A particle in a wavy disc with the harmonics 2, 4 and 6

A hard wall follows (0.8ρ cos t, ρ sin t), with ρ = 1 + 0.15 cos 2t − 0.05 cos 4t + 0.02 cos 6t. Bound the lowest eigenvalue λ of the continuum −∇² inside.

Bounds, including those on the sums u and v, are rounded outwards (lower ones down, upper ones up). Percentages come from the printed bounds.

The area is 0.81016π, so Faber–Krahn gives λ ≥ 7.138. In polar coordinates, these two sums solve −∇²ψ = k²ψ exactly, for k = 2.68 and 2.74:

u = J₀(2.68r) + 0.11 J₂(2.68r) cos 2θ − 1.2 J₄(2.68r) cos 4θ + 15 J₆(2.68r) cos 6θ − 270 J₈(2.68r) cos 8θ + 8500 J₁₀(2.68r) cos 10θ − 320000 J₁₂(2.68r) cos 12θ
v = J₀(2.74r) + 0.16 J₂(2.74r) cos 2θ − 1.3 J₄(2.74r) cos 4θ + 14 J₆(2.74r) cos 6θ − 230 J₈(2.74r) cos 8θ + 6800 J₁₀(2.74r) cos 10θ − 240000 J₁₂(2.74r) cos 12θ

Along the part of the wall that symmetry doesn't repeat, with each term rounded to three decimals and left out if that gives zero:

t | r, θ | u on the wall | v on the wall
0° | 0.896, 0.0° | 0.002 + 0.047 − 0.077 + 0.051 − 0.025 + 0.013 − 0.005 = 0.006 | −0.026 + 0.070 − 0.090 + 0.053 − 0.025 + 0.013 − 0.005 = −0.010
7.5° | 0.897, 9.3° | 0.001 + 0.045 − 0.062 + 0.028 − 0.007 − 0.001 + 0.002 = 0.006 | −0.027 + 0.067 − 0.072 + 0.030 − 0.007 − 0.001 + 0.002 = −0.008
15° | 0.900, 18.5° | −0.004 + 0.038 − 0.022 − 0.019 + 0.022 − 0.013 + 0.004 = 0.006 | −0.032 + 0.056 − 0.025 − 0.020 + 0.022 − 0.013 + 0.004 = −0.008
22.5° | 0.909, 27.4° | −0.016 + 0.028 + 0.027 − 0.053 + 0.021 + 0.001 − 0.005 = 0.003 | −0.043 + 0.041 + 0.032 − 0.056 + 0.022 + 0.001 − 0.005 = −0.008
30° | 0.923, 35.8° | −0.035 + 0.015 + 0.068 − 0.049 − 0.009 + 0.017 − 0.003 = 0.004 | −0.062 + 0.023 + 0.080 − 0.052 − 0.009 + 0.017 − 0.003 = −0.006
37.5° | 0.939, 43.8° | −0.057 + 0.002 + 0.090 − 0.008 − 0.035 + 0.004 + 0.009 = 0.005 | −0.084 + 0.003 + 0.105 − 0.009 − 0.035 + 0.004 + 0.009 = −0.007
45° | 0.951, 51.3° | −0.072 − 0.011 + 0.085 + 0.043 − 0.025 − 0.020 + 0.003 = 0.003 | −0.099 − 0.016 + 0.099 + 0.046 − 0.025 − 0.020 + 0.003 = −0.012
52.5° | 0.948, 58.5° | −0.069 − 0.022 + 0.055 + 0.068 + 0.012 − 0.016 − 0.010 = 0.018 | −0.096 − 0.033 + 0.064 + 0.072 + 0.012 − 0.016 − 0.010 = −0.007
60° | 0.925, 65.2° | −0.038 − 0.032 + 0.014 + 0.052 + 0.030 + 0.007 − 0.004 = 0.029 | −0.066 − 0.047 + 0.016 + 0.055 + 0.030 + 0.007 − 0.004 = −0.009
67.5° | 0.884, 71.7° | 0.019 − 0.038 − 0.021 + 0.016 + 0.019 + 0.011 + 0.003 = 0.009 | −0.009 − 0.056 − 0.025 + 0.017 + 0.019 + 0.011 + 0.003 = −0.040
75° | 0.835, 77.9° | 0.090 − 0.040 − 0.040 − 0.010 + 0.002 + 0.003 + 0.002 = 0.007 | 0.062 − 0.060 − 0.047 − 0.011 + 0.002 + 0.003 + 0.002 = −0.049
82.5° | 0.795, 84.0° | 0.149 − 0.041 − 0.047 − 0.021 − 0.007 − 0.002 = 0.031 | 0.122 − 0.061 − 0.055 − 0.022 − 0.007 − 0.002 = −0.025
90° | 0.780, 90.0° | 0.172 − 0.041 − 0.048 − 0.023 − 0.008 − 0.003 − 0.001 = 0.048 | 0.146 − 0.061 − 0.056 − 0.025 − 0.009 − 0.003 − 0.001 = −0.009

A fine grid with a bound on the second derivative proves u ≥ 0.0026 and v ≤ −0.0034 on the whole wall. As v(0) = 1, a nodal domain of v lies inside, so λ ≤ 2.74² = 7.5076. If u were negative somewhere inside, that nodal domain would have the level 2.68², and so by Faber–Krahn an area of at least 0.8051π. For r ≤ 0.1, |Jₘ(x)| ≤ (x/2)ᵐ/m! gives u ≥ J₀(0.268) − 0.002 > 0. The remaining area 0.80016π is too small. So u is positive, and by Barta λ ≥ 2.68² = 7.1824. Linear programs for the coefficients, which must leave a margin for the gaps in the grid, give:

highest order | lower | upper | gap/upper | time
0 | 6.38 | 9.51 | 33% | 0.2 s
2 | 6.52 | 8.35 | 22% | 0.3 s
4 | 6.74 | 7.88 | 14% | 0.3 s
8 | 7.11 | 7.53 | 5.6% | 0.4 s
14 | 7.24 | 7.41 | 2.3% | 0.8 s
22 | 7.295 | 7.357 | 0.84% | 1.1 s
34 | 7.313 | 7.339 | 0.35% | 1.8 s

The best lower bound, 7.313, beats Faber–Krahn by 2.5%.